Effective mass along ∇x from the ground state's density, in a body-centred orthorhombic lattice with space group Immm

In the infinite continuum, H = −∇² + (∇²√ρ)/√ρ has ground state √ρ, where

ρ = 1 + 0.35 C₁ − 0.5 C₂
C₁ = cos x cos y
C₂ = cos x cos z

The coordinates are the phases of the reciprocal basis vectors, in which ∇² = ∂x² + 0.75∂y² + 1.25∂z². For small k along ∇x the lowest band is φ|k|². Bound φ = m/m*, which is also a mean-field condensate's superfluid fraction at this density.

Bounds are rounded outwards (lower ones down, upper ones up). Percentages come from the printed numbers.

For periodic u, the state √ρ exp(iκ(x + u)) has energy κ²J, where J = ⟨ρ|∇(x + u)|²⟩ is a mean over the cell. The best u is exact to order κ², so φ = min J. Term by term, 0.15 ≤ ρ ≤ 1.85, so φ ≥ 0.15. By Cauchy–Schwarz, any conserved current also gives a lower bound. A uniform one gives φ ≥ 1/⟨1/ρ⟩ ≥ 0.87, and straight streamlines (Leggett) the mean of each line's harmonic mean, φ ≥ 0.89. At fixed x, ρ averages to 1, so no u(x) improves on φ ≤ 1.

Any u has a residual r = ∇·ρ∇(x + u), and correcting it would lower J by exactly ⟨r (−∇·ρ∇)⁻¹ r⟩. Replacing ρ there by its extremes puts the minimum between J − R/0.15 and J − R/1.85, where R = ⟨r (−∇²)⁻¹ r⟩. These six waves are needed, with −∇²f = tf:

wave | t | mean square
f₁ = sin x cos y | 1.75 | 1/4
f₂ = sin x cos z | 2.25 | 1/4
f₃ = sin 2x | 4 | 1/2
f₄ = sin 2x cos y cos z | 6 | 1/8
f₅ = sin 2x cos 2y | 7 | 1/4
f₆ = sin 2x cos 2z | 9 | 1/4

∇x·∇C₁ = −f₁ and ∇x·∇C₂ = −f₂. So u = 0 has r = −0.35 f₁ + 0.5 f₂ and R = 0.35²×(1/4)/1.75 + 0.5²×(1/4)/2.25 ≈ 0.04528, giving 0.698 ≤ φ ≤ 0.976, which gains nothing from below. Next vary u in f₁ and f₂.

−∇·(C₁∇f₁) = (1/2) f₃ + (7/8) f₅
−∇·(C₂∇f₁) = (11/8) f₄
−∇·(C₁∇f₂) = (13/8) f₄
−∇·(C₂∇f₂) = (1/2) f₃ + (9/8) f₆

With coefficients c₁ and c₂, J = 1 + 0.175 c₁ − 0.25 c₂ + 0.4375 c₁² + 0.5625 c₂². Near its minimum, u = −0.2 f₁ + 0.22 f₂ has J ≈ 0.9547 and
r = 0.005 f₂ + 0.09 f₃ − 0.262625 f₄ + 0.06125 f₅ + 0.12375 f₆.
Then R ≈ 0.00301 (its largest parts being 48% from f₄, 34% from f₃ and 14% from f₆), so 0.934 ≤ φ ≤ 0.954. The best u has the symmetry of ∇x·∇ρ, and all such waves up to a cutoff give:

symmetrized waves in u | J ≤ | φ ≥ | φ ≤ | width/(1 − φ) | time
2 with t ≤ 2.25 | 0.955 | 0.934 | 0.954 | 41% | 0.9 ms
5 with t ≤ 6 | 0.9521 | 0.9460 | 0.9516 | 11% | 0.8 ms
11 with t ≤ 10.25 | 0.9511 | 0.9499 | 0.9510 | 2.2% | 0.8 ms
25 with t ≤ 19 | 0.95084 | 0.95055 | 0.95082 | 0.55% | 1 ms
56 with t ≤ 32.75 | 0.950772 | 0.950735 | 0.950769 | 0.069% | 5 ms
124 with t ≤ 55.75 | 0.9507623 | 0.9507589 | 0.9507620 | 0.0063% | 2 ms
277 with t ≤ 96 | 0.95076130 | 0.95076113 | 0.95076129 | 0.00032% | 16 ms

So 1.05178871 ≤ m*/m ≤ 1.05178890. Second order in ρ − 1 gives 1 − 0.04528, which is provably too high, by about 8.0% of 1 − φ. Along ∇y, φ lies in [0.9861, 0.9862], so that direction is lighter. Along ∇z, φ lies in [0.9628, 0.9629], so that direction is lighter.

Changing the modulation gives:

ρ | second order | certified φ
1 + 0.175 C₁ − 0.25 C₂ | 0.9887 | [0.9884, 0.9885]
1 − 0.5 C₂ | 0.9722 | [0.9713, 0.9714]
1 + 0.35 C₁ | 0.9825 | [0.9821, 0.9822]